Masses 1, 2 and 2 with charges 3, 1 and 3 in a 3D trap, at coupling 0.2

In the 3D continuum (ħ = 1), with no exchange symmetry imposed,
H = p₁²/2 + p₂²/4 + p₃²/4 + 3r₁²/2 + r₂²/2 + 3r₃²/2 + 0.6/r₁₂ + 1.8/r₁₃ + 0.6/r₂₃.
Bound the lowest energy E.

Final and intermediate bounds are rounded outwards (lower ones down, upper ones up), with their coefficients rounded in the safe direction. Gaps come from the printed bounds.

1. No repulsion. Dropping the positive repulsion leaves independent oscillators, so E ≥ (3/2)(√3 + √2/2 + √6/2) ≥ 5.495.

2. Tangents. By convexity in r², g/r ≥ 3g/(2d) − gr²/(2d³):
d = 1.6: 0.6/r₁₂ ≥ 0.5625 − 0.147r₁₂²/2
d = 1.4: 1.8/r₁₃ ≥ 1.9285 − 0.656r₁₃²/2
d = 1.5: 0.6/r₂₃ ≥ 0.6 − 0.178r₂₃²/2
The potential is then at least 3.091 + Σ Kᵢⱼrᵢ·rⱼ/2, with K = [2.197, 0.147, 0.656; 0.147, 0.675, 0.178; 0.656, 0.178, 2.166].

3. A sum of squares. For symmetric B and the mass matrix M, Σ ‖(∇ⱼ + (Br)ⱼ)ψ‖²/(2mⱼ) ≥ 0 says that the kinetic energy plus r·BM⁻¹Br/2 is at least (3/2)Σ Bᵢᵢ/mᵢ. B = [1.46, 0.07, 0.26; 0.07, 1.14, 0.1; 0.26, 0.1, 2.04] leaves
K − BM⁻¹B = [0.02915, −0.0081, 0.0077; −0.0081, 0.0153, 0.0008; 0.0077, 0.0008, 0.0126],
which is diagonally dominant, hence nonnegative. Dropping it, E ≥ 3.091 + (3/2)(1.46 + 1.14/2 + 2.04/2) = 7.666.

4. A Gaussian trial state. In exp(−r·Cr/20), ⟨pᵢ²⟩ = 0.15Cᵢᵢ, and each Cartesian component has the covariance 5C⁻¹. A component of rᵢⱼ has the variance σ² = 5(C⁻¹ᵢᵢ + C⁻¹ⱼⱼ − 2C⁻¹ᵢⱼ), and ⟨1/rᵢⱼ⟩ = √(2/π)/σ. Take C = [14, 1, 3; 1, 11, 1; 3, 1, 20], whose leading minors are 14, 153, 2953, with C⁻¹ = [219, −17, −32; −17, 271, −11; −32, −11, 153]/2953.
Kinetic energy: 0.075(14 + 11/2 + 20/2) = 2.2125
Trap: (15/2)(3·219 + 271 + 3·153)/2953 ≤ 3.5227
Repulsion: √(1181.2/π)·(0.6/√524 + 1.8/√436 + 0.6/√446) ≤ 2.7307
So E ≤ 2.2125 + 3.5227 + 2.7307 ≤ 8.466.

Result: 7.666 ≤ E ≤ 8.466. The gap is 26.9% of the trial energy's rise above step 1, 2.971.

Second case. With no exchange symmetry imposed,
H = p₁²/2 + p₂²/4 + p₃²/4 + 3r₁²/2 + r₂²/2 + 3r₃²/2 + 1.5/r₁₂ + 4.5/r₁₃ + 1.5/r₂₃.

1. No repulsion. As in the last case.

2. Tangents. By convexity in r², g/r ≥ 3g/(2d) − gr²/(2d³):
d = 1.8: 1.5/r₁₂ ≥ 1.25 − 0.258r₁₂²/2
d = 1.7: 4.5/r₁₃ ≥ 3.9705 − 0.916r₁₃²/2
d = 1.7: 1.5/r₂₃ ≥ 1.3235 − 0.306r₂₃²/2
The potential is then at least 6.544 + Σ Kᵢⱼrᵢ·rⱼ/2, with K = [1.826, 0.258, 0.916; 0.258, 0.436, 0.306; 0.916, 0.306, 1.778].

3. A sum of squares. B = [1.31, 0.12, 0.41; 0.12, 0.88, 0.19; 0.41, 0.19, 1.78] leaves
K − BM⁻¹B = [0.01865, 0.00905, 0.0026; 0.00905, 0.01635, 0.0041; 0.0026, 0.0041, 0.00765],
which is diagonally dominant, hence nonnegative. Dropping it, E ≥ 6.544 + (3/2)(1.31 + 0.88/2 + 1.78/2) = 10.504.

4. A Gaussian trial state. Take C = [12, 1, 5; 1, 8, 2; 5, 2, 16], whose leading minors are 12, 95, 1292, with C⁻¹ = [124, −6, −38; −6, 167, −19; −38, −19, 95]/1292.
Kinetic energy: 0.075(12 + 8/2 + 16/2) = 1.8
Trap: (15/2)(3·124 + 167 + 3·95)/1292 ≤ 4.7833
Repulsion: √(516.8/π)·(1.5/√303 + 4.5/√295 + 1.5/√300) ≤ 5.5764
So E ≤ 1.8 + 4.7833 + 5.5764 ≤ 12.160.

Result: 10.504 ≤ E ≤ 12.160. The gap is 24.8% of the trial energy's rise above step 1, 6.665.

Third case. With no exchange symmetry imposed,
H = p₁²/2 + p₂²/4 + p₃²/4 + 3r₁²/2 + r₂²/2 + 3r₃²/2 + 3/r₁₂ + 9/r₁₃ + 3/r₂₃.

1. No repulsion. Dropping the positive repulsion leaves independent oscillators, so E ≥ (3/2)(√3 + √2/2 + √6/2) ≥ 5.49.

2. Tangents. By convexity in r², g/r ≥ 3g/(2d) − gr²/(2d³):
d = 2: 3/r₁₂ ≥ 2.25 − 0.375r₁₂²/2
d = 2: 9/r₁₃ ≥ 6.75 − 1.125r₁₃²/2
d = 2: 3/r₂₃ ≥ 2.25 − 0.375r₂₃²/2
The potential is then at least 11.25 + Σ Kᵢⱼrᵢ·rⱼ/2, with K = [1.5, 0.375, 1.125; 0.375, 0.25, 0.375; 1.125, 0.375, 1.5].

3. A sum of squares. B = [1.14, 0.21, 0.58; 0.21, 0.58, 0.24; 0.58, 0.24, 1.5] leaves
K − BM⁻¹B = [0.01015, 0.0051, 0.0036; 0.0051, 0.0089, 0.0036; 0.0036, 0.0036, 0.0098],
which is diagonally dominant, hence nonnegative. Dropping it, E ≥ 11.25 + (3/2)(1.14 + 0.58/2 + 1.5/2) = 14.52.

4. A Gaussian trial state. Take C = [11, 2, 6; 2, 6, 3; 6, 3, 14], whose leading minors are 11, 62, 625, with C⁻¹ = [75, −10, −30; −10, 118, −21; −30, −21, 62]/625.
Kinetic energy: 0.075(11 + 6/2 + 14/2) = 1.575
Trap: (15/2)(3·75 + 118 + 3·62)/625 = 6.348
Repulsion: √(250/π)·(3/√213 + 9/√197 + 3/√222) ≤ 9.350
So E ≤ 1.575 + 6.348 + 9.350 ≤ 17.28.

Result: 14.52 ≤ E ≤ 17.28. The gap is 23.4% of the trial energy's rise above step 1, 11.79.